A particle in a polyiamond of 46 triangles

·· ·· ·· ·· ·· ·· ·· ▲A ·· ▲B ·· ··
·· ·· ▲C ▼D ▲E ▼F ▲G ▼H ▲I ▼J ▲K ··
·· ▲L ▼M ▲N ▼O ▲P ▼Q ▲R ▼S ▲T ▼U ··
▲V ▼W ▲X ▼Y ▲Z ▼a ▲b ▼c ▲d ▼e ▲f ▼g
·· ·· ▼h ▲i ▼j ▲k ▼l ▲m ▼n ▲o ▼p ··
·· ·· ·· ·· ▲q ▼r ▲s ▼t ·· ·· ·· ··

These equilateral triangles of side 1 are joined along their common edges. Bound the lowest eigenvalue λ₁ of the continuum −∇² with hard walls. Which corners limit the accuracy?

Bounds are rounded outwards (lower ones down, upper ones up), and the tabulated levels μ are rounded down. Gaps come from the printed bounds.

The area is 23√3/2, so Faber–Krahn gives λ₁ ≥ 0.9121. Along the three lattice directions, chord lengths ℓ are at most (6, 6, 5) in b; (6, 5, 5) in Z, a, k and l; (6, 6, 4) in c. Each chord costs at least π²/ℓ², |∇ψ|² is 2/3 of the three squared derivatives' sum, and no triangle, listed or not, has a smaller Σ1/ℓ² than the first, so λ₁ ≥ (2π²/3)(1/36 + 1/36 + 1/25) ≥ 0.6287.

Crouzeix–Raviart functions are linear on each triangle and match only at edge midpoints. Their lowest level μ obeys μu = 16u − 4s, where s sums u over the other edges of an edge's two triangles. By Collatz–Wielandt, the largest s/u for any positive u on the 58 inner edges bounds μ from below:

edge | u | s | s/u ≤
AH | 26 | 50 + 46 = 96 | 3.693
BJ | 15 | 37 + 18 = 55 | 3.667
CD | 13 | 22 + 27 = 49 | 3.770
CM | 22 | 13 + 23 + 46 = 82 | 3.728
DE | 27 | 13 + 33 + 55 = 101 | 3.741
EF | 33 | 27 + 55 + 42 = 124 | 3.758
EO | 55 | 27 + 33 + 65 + 81 = 206 | 3.746
FG | 42 | 33 + 50 + 73 = 156 | 3.715
GH | 50 | 26 + 42 + 73 + 46 = 187 | 3.740
GQ | 73 | 42 + 50 + 90 + 90 = 272 | 3.727
HI | 46 | 26 + 50 + 37 + 60 = 173 | 3.761
IJ | 37 | 15 + 46 + 60 + 18 = 139 | 3.757
IS | 60 | 46 + 37 + 81 + 61 = 225 | 3.750
JK | 18 | 15 + 37 + 15 = 67 | 3.723
KU | 15 | 18 + 35 = 53 | 3.534
LM | 23 | 22 + 17 + 46 = 85 | 3.696
LW | 17 | 23 + 12 + 28 = 63 | 3.706
MN | 46 | 22 + 23 + 65 + 62 = 172 | 3.740
NO | 65 | 55 + 46 + 62 + 81 = 244 | 3.754
NY | 62 | 46 + 65 + 50 + 72 = 233 | 3.759
OP | 81 | 55 + 65 + 90 + 95 = 305 | 3.766
PQ | 90 | 73 + 81 + 95 + 90 = 339 | 3.767
Pa | 95 | 81 + 90 + 89 + 98 = 358 | 3.769
QR | 90 | 73 + 90 + 81 + 94 = 338 | 3.756
RS | 81 | 60 + 90 + 94 + 61 = 305 | 3.766
Rc | 94 | 90 + 81 + 97 + 85 = 353 | 3.756
ST | 61 | 60 + 81 + 35 + 54 = 230 | 3.771
TU | 35 | 15 + 61 + 54 = 130 | 3.715
Te | 54 | 61 + 35 + 65 + 42 = 203 | 3.760
VW | 12 | 17 + 28 = 45 | 3.750
WX | 28 | 17 + 12 + 50 + 26 = 105 | 3.750
XY | 50 | 62 + 28 + 26 + 72 = 188 | 3.760
Xh | 26 | 28 + 50 + 18 = 96 | 3.693
YZ | 72 | 62 + 50 + 89 + 69 = 270 | 3.750
Za | 89 | 95 + 72 + 69 + 98 = 334 | 3.753
Zj | 69 | 72 + 89 + 39 + 59 = 259 | 3.754
ab | 98 | 95 + 89 + 97 + 87 = 368 | 3.756
bc | 97 | 94 + 98 + 87 + 85 = 364 | 3.753
bl | 87 | 98 + 97 + 68 + 65 = 328 | 3.771
cd | 85 | 94 + 97 + 65 + 64 = 320 | 3.765
de | 65 | 54 + 85 + 64 + 42 = 245 | 3.770
dn | 64 | 85 + 65 + 54 + 36 = 240 | 3.750
ef | 42 | 54 + 65 + 17 + 20 = 156 | 3.715
fg | 17 | 42 + 20 = 62 | 3.648
fp | 20 | 42 + 17 + 15 = 74 | 3.700
hi | 18 | 26 + 39 = 65 | 3.612
ij | 39 | 69 + 18 + 59 = 146 | 3.744
jk | 59 | 69 + 39 + 68 + 45 = 221 | 3.746
kl | 68 | 87 + 59 + 45 + 65 = 256 | 3.765
kr | 45 | 59 + 68 + 18 + 21 = 166 | 3.689
lm | 65 | 87 + 68 + 54 + 36 = 245 | 3.770
mn | 54 | 64 + 65 + 36 + 36 = 201 | 3.723
mt | 36 | 65 + 54 + 16 = 135 | 3.750
no | 36 | 64 + 54 + 15 = 133 | 3.695
op | 15 | 20 + 36 = 56 | 3.734
qr | 18 | 45 + 21 = 66 | 3.667
rs | 21 | 45 + 18 + 16 = 79 | 3.762
st | 16 | 36 + 21 = 57 | 3.563

So μ ≥ 16 − 4×230/61 = 56/61, from ST. Liu's bound 1/λ₁ ≤ 1/μ + (0.1893h)² allows for what such functions miss on triangles of side h. With h = 1 it gives λ₁ ≥ 0.8887. From above, take a continuous piecewise linear ψ with these values on the lattice with h = 1/2, where dots lie on the wall:

                                 ·       ·
                               ·   ·   ·   ·
             ·   ·   ·   ·   ·   2   ·   1   ·
           ·   3   5   6   7   7   6   5   3   ·
         ·   4   8  11  13  13  12  10   6   2   ·
       ·   4   9  13  16  17  17  14  10   5   ·
     ·   3   8  12  16  19  19  17  13   8   ·   ·   ·
   ·   1   5   9  14  17  19  18  15  11   5   1   ·
 ·   ·   ·   5   9  13  15  16  14  11   7   3   ·
           ·   4   6   9  12  11   8   5   3   ·
             ·   ·   ·   6   7   5   ·   ·   ·
                   ·   2   3   3   ·
                 ·   ·   ·   ·   ·

With Σψ² = 7612 and Σψψ′ = 21223 over neighbouring pairs, λ₁ ≤ 32(22836 − 21223)/(22836 + 21223) ≤ 1.172. On finer meshes, the same two methods give:

h | edges | μ | lower | upper | gap/upper | time
1/2 | 254 | 1.056 | 1.046 | 1.160 | 9.8% | 10 ms
1/4 | 1060 | 1.0829 | 1.080 | 1.122 | 3.7% | 30 ms
1/8 | 4328 | 1.093 | 1.092 | 1.109 | 1.5% | 0.1 s
1/16 | 17488 | 1.09759 | 1.0974 | 1.1036 | 0.56% | 1.4 s (also bounding λ₂ to λ₅)

The finest mesh also proves λ₂ ≥ ρ = 2.4. For a normalized trial state u of energy Λ < ρ and a field σ with div σ = −Λu, let η² = ∫|σ − ∇u|². Lehmann–Goerisch gives 1/λ₁ ≤ 1/Λ + ρη²/(Λ²(ρ − Λ)).

degree | triangles | η² | lower | upper Λ | gap/upper | time
2 | 184 | 0.012 | 1.087 | 1.109 | 2.0% | 20 ms
4 | 184 | 0.0029 | 1.0969 | 1.1023 | 0.49% | 40 ms
2 | 312, graded | 0.00154 | 1.0990 | 1.1019 | 0.26% | 30 ms
4 | 440, graded | 1.4×10⁻⁵ | 1.100482 | 1.100508 | 0.0024% | 90 ms

At a corner of angle θ, ψ grows as r to the power 180°/θ. With degree 4 and no grading, the small triangles that touch singular corners hold these shares of η²:

corner shared by | angle | exponent | share
ijkqr | 300° | 3/5 | 38.2%
TUefg | 300° | 3/5 | 29.2%
ABHIJ | 300° | 3/5 | 18.8%
mnot | 240° | 3/4 | 6.2%
AFGH | 240° | 3/4 | 5.1%
VWXh | 240° | 3/4 | 2.0%
the other five together | – | – | 0.1%

The rest of the mesh holds 0.4%.